3-state Potts model on the hexagonal lattice of chains, with J₁, J₂, J₃, J₄ and J₆

The infinite hexagonal lattice of chains consists of the integer points (x, y, z), with metric R² = 3x² + 3xy + 3y² + 2z². Each site has one of 3 colours s, and H = Σ J δ(sᵢ, sⱼ), counting each pair once, with couplings labelled by symmetry class.

class | R² | example | pairs per site
1 | 2 | (0,0,0) to (0,0,1) | 1
2 | 3 | (0,0,0) to (1,0,0) | 3
3 | 5 | (0,0,0) to (1,0,1) | 6
4 | 8 | (0,0,0) to (0,0,2) | 1
6 | 11 | (0,0,0) to (1,0,2), Δz = ±2 | 6

Bound the ground-state energy per site, E₀, for (J₁, J₂, J₃, J₄, J₆) = (20, 19, 9, 5, −4), (8, 9, 2, −7, −3), (5, 1, 1, 2, −1) and (10, 7, 4, −5, −4).

With spatial averages P = ⟨δ(sᵢ, sⱼ)⟩, the energy per site is E = J₁P₁ + 3J₂P₂ + 6J₃P₃ + J₄P₄ + 6J₆P₆. An inequality that holds in every state of a small cluster can be averaged over all the cluster's symmetry images. That makes it a linear constraint on these moments in any configuration, periodic or not. Below, a, b, c, … are the values on a cluster's sites, in order, and brackets give the classes of their pairs. Each step adds a constraint that the last optimum violates, and minimizes E again. The steps were picked from a wider search, with the final certificate known.

For (20, 19, 9, 5, −4), E = 20P₁ + 57P₂ + 54P₃ + 5P₄ − 24P₆. Term by term, E ≥ −24 at the moments (P₁, P₂, P₃, P₄, P₆) = (0, 0, 0, 0, 1).
On the triangle a (0,0,0), b (0,1,0), c (1,0,2) [ab in class 2; ac, bc in 6], weights 1, 1, −1 give ⟨Σ N²⟩ = 3 + 2P₂ − 4P₆ ≥ 1, or L₁ = 1 + P₂ − 2P₆ ≥ 0. Here N is the total weight of the sites of one colour, and 3 integers with a given sum have the least Σ N² when as equal as possible. It was −1 at the last optimum; now linear programming gives E ≥ −12 at (0, 0, 0, 0, 1/2).
On the tetrahedron a (0,0,0), b (0,1,0), c (0,0,1), d (1,0,1) [ac in 1; ab, cd in 2; ad, bc, bd in 3], unit weights give ⟨Σ N²⟩ = 4 + 2P₁ + 4P₂ + 6P₃ ≥ 4+1+1, or L₂ = −1 + P₁ + 2P₂ + 3P₃ ≥ 0. It was −1; now E ≥ 6 at (0, 0, 1/3, 0, 1/2).
On the tetrahedron a (0,0,0), b (1,0,0), c (0,1,0), d (0,0,1) [ad in 1; ab, ac, bc in 2; bd, cd in 3], unit weights give ⟨Σ N²⟩ = 4 + 2P₁ + 6P₂ + 4P₃ ≥ 4+1+1, or L₃ = −1 + P₁ + 3P₂ + 2P₃ ≥ 0. It was −1/3; now E ≥ 39/5 at (0, 1/5, 1/5, 0, 3/5).
On the rectangle a (0,0,0), b (1,0,0), c (0,0,1), d (1,0,1) [ac, bd in 1; ab, cd in 2; ad, bc in 3], unit weights give ⟨Σ N²⟩ = 4 + 4P₁ + 4P₂ + 4P₃ ≥ 4+1+1, or L₄ = −1 + 2P₁ + 2P₂ + 2P₃ ≥ 0. It was −1/5; now E ≥ 47/6 at (1/6, 1/6, 1/6, 0, 7/12).
On the tetrahedron a (0,0,−1), b (1,0,0), c (0,1,0), d (0,0,1) [bc in 2; ab, ac, bd, cd in 3; ad in 4], unit weights give ⟨Σ N²⟩ = 4 + 2P₂ + 8P₃ + 2P₄ ≥ 4+1+1, or L₅ = −1 + P₂ + 4P₃ + P₄ ≥ 0. It was −1/6; now E ≥ 26/3 at (1/6, 1/6, 1/6, 1/6, 7/12).
On a (0,0,0), b (1,0,0), c (0,1,0), d (0,0,1), e (1,0,1) [ad, be in 1; ab, ac, bc, de in 2; ae, bd, cd, ce in 3], unit weights give ⟨Σ N²⟩ = 5 + 4P₁ + 8P₂ + 8P₃ ≥ 4+4+1, or L₆ = −1 + P₁ + 2P₂ + 2P₃ ≥ 0. It was −1/6; now E ≥ 23/2 at (1/2, 0, 1/4, 0, 1/2).
The certificate is E − 23/2 = 12L₁ + (7/2)L₅ + 20L₆ + (3/2)P₂ + (3/2)P₄, in which no term is negative. From above, a search of periodic cells suggests colour 1 where 2x − 2y − z ≡ 0, 1 mod 6; colour 2 for 4, 5; otherwise colour 3 (6-site cell). Per cell 3 of 6, 0 of 18, 9 of 36, 0 of 6 and 18 of 36 pairs are alike, which matches the optimum, so E₀ = 23/2.
Relative to the ordering energy (a uniformly random configuration’s energy minus this one’s), 112/3 − 23/2 = 155/6, the gap went 137%, 91%, 21%, 14%, 14%, 11%, 0, and dropping one constraint reopens it to 46% (L₁), 14% (L₅) or 11% (L₆). For general couplings the multipliers are −3J₆ on L₁, (3J₃ − J₁)/2 on L₅, J₁ on L₆, (6J₂ + 6J₆ − 3J₁ − 3J₃)/2 on P₂ and (J₁ − 3J₃ + 2J₄)/2 on P₄. Varying J₆ alone, the proof holds for −9/2 ≤ J₆ ≤ 0.

For (8, 9, 2, −7, −3), E = 8P₁ + 27P₂ + 12P₃ − 7P₄ − 18P₆. With L₁ to L₆, E ≥ −10 at (0, 0, 1/2, 1, 1/2).
On (0,0,0), (1,0,0), (0,0,2) [ab in 2; ac in 4; bc in 6], weights 1, 1, −1 give ⟨Σ N²⟩ = 3 + 2P₂ − 2P₄ − 2P₆ ≥ 1, or L₇ = 1 + P₂ − P₄ − P₆ ≥ 0. It was −1/2; now E ≥ −13/2 at (0, 0, 1/2, 1/2, 1/2).
On the tetrahedron a (0,0,0), b (1,0,0), c (0,1,0), d (0,0,2) [ab, ac, bc in 2; ad in 4; bd, cd in 6], weights 1, 1, 1, −1 give ⟨Σ N²⟩ = 4 + 6P₂ − 2P₄ − 4P₆ ≥ 1+1, or L₈ = 1 + 3P₂ − P₄ − 2P₆ ≥ 0. It was −1/2; now E ≥ −17/3 at (0, 1/3, 1/6, 2/3, 2/3).
On a (0,0,0), b (1,0,0), c (0,1,0), d (0,0,2), e (1,0,2) [ab, ac, bc, de in 2; ad, be in 4; ae, bd, cd, ce in 6], weights 1, 1, 1, −1, −1 give ⟨Σ N²⟩ = 5 + 8P₂ − 4P₄ − 8P₆ ≥ 1, or L₉ = 1 + 2P₂ − P₄ − 2P₆ ≥ 0. It was −1/3; now E ≥ −7/2 at (0, 1/2, 0, 1/2, 3/4).
On a (0,0,−1), b (0,0,0), c (1,0,0), d (0,1,0), e (0,0,1), with [ab] for δ(a, b), add these lines, whose means follow the arrows:
  2([ab] + [be]) → 4P₁
  [bc] + [bd] + [cd] → 3P₂
  2([ac] + [ad] + [ce] + [de]) → 8P₃
  2[ae] → 2P₄
Over 3⁵ states the least sum is 3, so L₁₀ = −3 + 4P₁ + 3P₂ + 8P₃ + 2P₄ ≥ 0. It was −1/2; now E ≥ −10/3 at (0, 1/3, 1/6, 1/3, 2/3).
The certificate is E + 10/3 = (4/3)L₁ + (14/3)L₆ + (23/3)L₉ + (1/3)L₁₀ + 2P₁. Take colour 1 where 2x − 2y − z ≡ 0, 3 mod 6; colour 2 for 1, 5; otherwise colour 3 (6-site cell). Per cell 0 of 6, 6 of 18, 6 of 36, 2 of 6 and 24 of 36 pairs are alike, which matches the optimum, so E₀ = −10/3.
Relative to the ordering energy, 22/3 + 10/3 = 32/3, the gap went 63%, 30%, 22%, 1.6%, 0, and dropping one constraint reopens it to 2.5% (L₁), 3.6% (L₆), 22% (L₉) or 1.6% (L₁₀). For general couplings the multipliers are (6J₂ − 12J₃ + 5J₄ − 3J₆)/3 on L₁, (12J₂ − 15J₃ + 4J₄ + 12J₆)/3 on L₆, (12J₃ − 6J₂ − 5J₄ − 6J₆)/3 on L₉, (6J₃ − 3J₂ − J₄ − 3J₆)/3 on L₁₀ and J₁ − 3J₃ on P₁. Varying J₆ alone, the proof holds for −25/6 ≤ J₆ ≤ −8/3. Above −8/3 the structure is beaten by colour 1 where x − y − z ≡ 0 mod 3; colour 2 for 2; otherwise colour 3 (3-site cell), with moments (0, 0, 1/2, 0, 1/2).

For (5, 1, 1, 2, −1), E = 5P₁ + 3P₂ + 6P₃ + 2P₄ − 6P₆. With L₁ to L₁₀, E ≥ −3 at (0, 1, 0, 0, 1).
On the sites of L₇, weights 1, −1, 1 give ⟨Σ N²⟩ = 3 − 2P₂ + 2P₄ − 2P₆ ≥ 1, or L₁₁ = 1 − P₂ + P₄ − P₆ ≥ 0. It was −1; now E ≥ −2 at (0, 2/3, 0, 1/2, 5/6).
The certificate is E + 2 = (5/2)L₁ + (1/2)L₁₀ + L₁₁ + 3P₁ + 2P₃. Take colour 1 where 2y + z ≡ 0 mod 4; colour 2 for 2; otherwise colour 3 (4-site cell). Per cell 0 of 4, 8 of 12, 0 of 24, 2 of 4 and 20 of 24 pairs are alike, which matches the optimum, so E₀ = −2.
Relative to the ordering energy, 10/3 + 2 = 16/3, the gap went 19%, 0, and dropping one constraint reopens it to 5.5% (L₁), 3.8% (L₁₀) or 19% (L₁₁). The simpler choice of colour 1 where z ≡ 0 mod 2; otherwise colour 2 (2-site cell) has moments (0, 1, 0, 1, 1), so the certificate's nonzero term is L₁₀ = 2, and it lies (1/2)·2 = 1 above the lower bound.

For (10, 7, 4, −5, −4), E = 10P₁ + 21P₂ + 24P₃ − 5P₄ − 24P₆. With L₁ to L₁₁, E ≥ −48/5 at (0, 3/5, 0, 3/5, 4/5).
On a (0,0,0), b (1,0,0), c (0,1,0), d (0,0,1), e (1,0,1), f (0,1,1), add:
  2([ad] + [be] + [cf]) → 6P₁
  [ab] + [ac] + [bc] + [de] + [df] + [ef] → 6P₂
  2([ae] + [af] + [bd] + [bf] + [cd] + [ce]) → 12P₃
Over 3⁶ states the least sum is 4, so L₁₂ = −2 + 3P₁ + 3P₂ + 6P₃ ≥ 0. It was −1/5; now E ≥ −28/3 at (0, 2/3, 0, 2/3, 5/6).
The certificate is E + 28/3 = 7L₁ + 5L₉ + (4/3)L₁₂ + 6P₁ + 16P₃. Take colour 1 where 2x − 2y − z ≡ 0 mod 6; colour 2 for 2, 4; otherwise colour 3 (6-site cell). Per cell 0 of 6, 12 of 18, 0 of 36, 4 of 6 and 30 of 36 pairs are alike, which matches the optimum, so E₀ = −28/3.
Relative to the ordering energy, 26/3 + 28/3 = 18, the gap went 1.5%, 0, and dropping one constraint reopens it to 4.3% (L₁), 4.6% (L₉) or 1.5% (L₁₂). As P₆ = 5/6 − (1/2)L₁ + (1/6)L₁₂ − (1/2)P₁ − P₃, any configuration within ε of E₀ has 5/6 − (1/12)ε ≤ P₆ ≤ 5/6 + (1/8)ε.

The searches whose results were kept took 0.2 s, with candidate clusters and inequalities already listed.